Building the Kantorovich potential of five electrons on 9 sites of a triangular lattice

A finite lattice model has five electrons, at most one per site. Along two unit vectors at 60°, the sites are A (1,0), B (4,0), C (1,1), D (2,1), E (3,1), F (0,2), G (1,2), H (3,2), J (3,3):

  A     B
   C D E
  F G   H
         J

The softened Coulomb pair energy 180/(r + 1) is rounded to w = 90, 66, 60, 49, 45, 40, 39, 34 at squared distances r² = 1, 3, 4, 7, 9, 12, 13, 19. The mean occupations are ρ = A 0.35, B 0.3, C 0.8, D 0.8, E 0.4, F 0.75, G 0.95, H 0.35, J 0.3. A plan is a mixture of configurations (lists of occupied sites) with these means, and V is the least mean repulsion of any plan. No quantum state with these occupations has less.

The pair energies are
   B  C  D  E  F  G  H  J
A 45 90 66 49 66 60 40 34
B    49 66 90 40 49 66 49
C       90 60 90 90 49 40
D          90 66 90 66 49
E             49 66 90 60
F                90 45 39
G                   60 49
H                      90

Given any potential u on the sites, call a configuration's repulsion minus its sum of u its net energy. If c is the lowest of the 126 net energies, averaging gives V ≥ c + Σ u_i ρ_i. Start from the Hartree potential Σ_{j≠i} w_ij ρ_j, rounded: u = A 289, B 258, C 324, D 324, E 313, F 292, G 309, H 280, J 229. The lowest is ADEFJ, with c = 568 − 289 − 324 − 313 − 292 − 229 = −879, so V ≥ −879 + 1501.4 = 622.4.

If every lowest configuration has at most k electrons in a set S, but ρ(S) > k, raising u on S by δ gains δ(ρ(S) − k), until a fuller configuration ties. Each step scans many sets for an S with a large gain. It lists the configurations that are lowest, then one that ties with them soonest and its present net energy.
1. S = CDFG has ρ = 3.3 but gets 2 from ADEFJ. BCDFH has 3 there, at 627 − 258 − 324 − 324 − 292 − 280 = −851, so δ = 28. Now u = (289, 258, 352, 352, 313, 320, 337, 280, 229), c = −935, V ≥ 658.8.
2. S = CDG has ρ = 2.55 but gets at most 2 from ADEFJ, BCDFH. ACDGH has 3 there, at 701 − 289 − 352 − 352 − 337 − 280 = −909, so δ = 26. Now u = (289, 258, 378, 378, 313, 320, 363, 280, 229), c = −987, V ≥ 673.1.
3. S = ABCEFG has ρ = 3.55 but gets 3 from ACDGH, BCDFH. BCDFG has 4 there, at 720 − 258 − 378 − 378 − 320 − 363 = −977, so δ = 10. Now u = (299, 268, 388, 378, 323, 330, 373, 280, 229), c = −1017, V ≥ 678.6.
4. S = EFGH has ρ = 2.45 but gets 2 from ACDGH, BCDFG, BCDFH. CDFGH has 3 there, at 736 − 388 − 378 − 330 − 373 − 280 = −1013, so δ = 4. Now u = (299, 268, 388, 378, 327, 334, 377, 284, 229), c = −1025, V ≥ 680.4.
5. S = DEGJ has ρ = 2.45 but gets at most 2 from ACDGH, BCDFG, BCDFH, CDFGH. ADEFG has 3 there, at 692 − 299 − 378 − 327 − 334 − 377 = −1023, so δ = 2. Now u = (299, 268, 388, 380, 329, 334, 379, 284, 231), c = −1029, V ≥ 681.3.
6. S = BDEGHJ has ρ = 3.1 but gets 3 from ACDGH, ADEFG, BCDFG, CDEFG, CDEFJ, CDFGH. BCDGJ has 4 there, at 621 − 268 − 388 − 380 − 379 − 231 = −1025, so δ = 4. Now u = (299, 272, 388, 384, 333, 334, 383, 288, 235), c = −1041, V ≥ 681.7.
7. S = ABCEFGHJ has ρ = 4.2 but gets 4 from ACDGH, ADEFG, BCDFG, BCDGJ, CDEFG, CDEFJ, CDFGH. ACEGJ has 5 there, at 598 − 299 − 388 − 333 − 383 − 235 = −1040, so δ = 1. Now u = (300, 273, 389, 384, 334, 335, 384, 289, 236), c = −1045, V ≥ 681.9.
8. S = ABFHJ has ρ = 2.05 but gets at most 2 from ACDGH, ACEGJ, ADEFG, BCDFG, BCDGJ, CDEFG, CDEFJ, CDFGH, CEFGJ. ADFGH has 3 there, at 649 − 300 − 384 − 335 − 384 − 289 = −1043, so δ = 2. Now u = (302, 275, 389, 384, 334, 337, 384, 291, 238), c = −1049, V ≥ 682.

The lowest configurations can now be mixed into ρ, and such a plan attains the bound:
probability | configuration | repulsion | sum of u
0.3 | CDFGH | 90 + 90 + 90 + 49 + 66 + 90 + 66 + 90 + 45 + 60 = 736 | 1785
0.2 | ADEFG | 66 + 49 + 66 + 60 + 90 + 66 + 90 + 49 + 66 + 90 = 692 | 1741
0.15 | ACEGJ | 90 + 49 + 60 + 34 + 60 + 90 + 40 + 66 + 60 + 49 = 598 | 1647
0.15 | BCDFG | 49 + 66 + 40 + 49 + 90 + 90 + 90 + 66 + 90 + 90 = 720 | 1769
0.1 | BCDGJ | 49 + 66 + 49 + 49 + 90 + 90 + 40 + 90 + 49 + 49 = 621 | 1670
0.05 | BCDFH | 49 + 66 + 40 + 66 + 90 + 90 + 49 + 66 + 66 + 45 = 627 | 1676
0.05 | CEFGJ | 60 + 90 + 90 + 40 + 49 + 66 + 60 + 90 + 39 + 49 = 633 | 1682
Hence V = 0.3·736 + 0.2·692 + 0.15·598 + 0.15·720 + 0.1·621 + 0.05·627 + 0.05·633 = 682, which is 68.93 below the mean field, Σ_{i<j} w_ij ρ_i ρ_j ≈ 750.93. Relative to that 68.93, the gap was 86% initially, 13% after step 2, 2.3% after step 4, 0.44% after step 6 and 0.15% after step 7.

An error in the potential leaves the bound valid, at this price:
change | a lowest configuration | change in c | change in Σ u_i ρ_i | loss
u_G + 5 | ACDGH | −5 | 4.75 | 0.25
u_G − 5 | BCDFH | 0 | −4.75 | 4.75
u_D + 5 | ACDGH | −5 | 4 | 1
u_D − 5 | ACEGJ | 0 | −4 | 4
u_E + 5 | ACEGJ | −5 | 2 | 3
u_E − 5 | ACDGH | 0 | −2 | 2
u_H + 5 | ACDGH | −5 | 1.75 | 3.25
u_H − 5 | ACEGJ | 0 | −1.75 | 1.75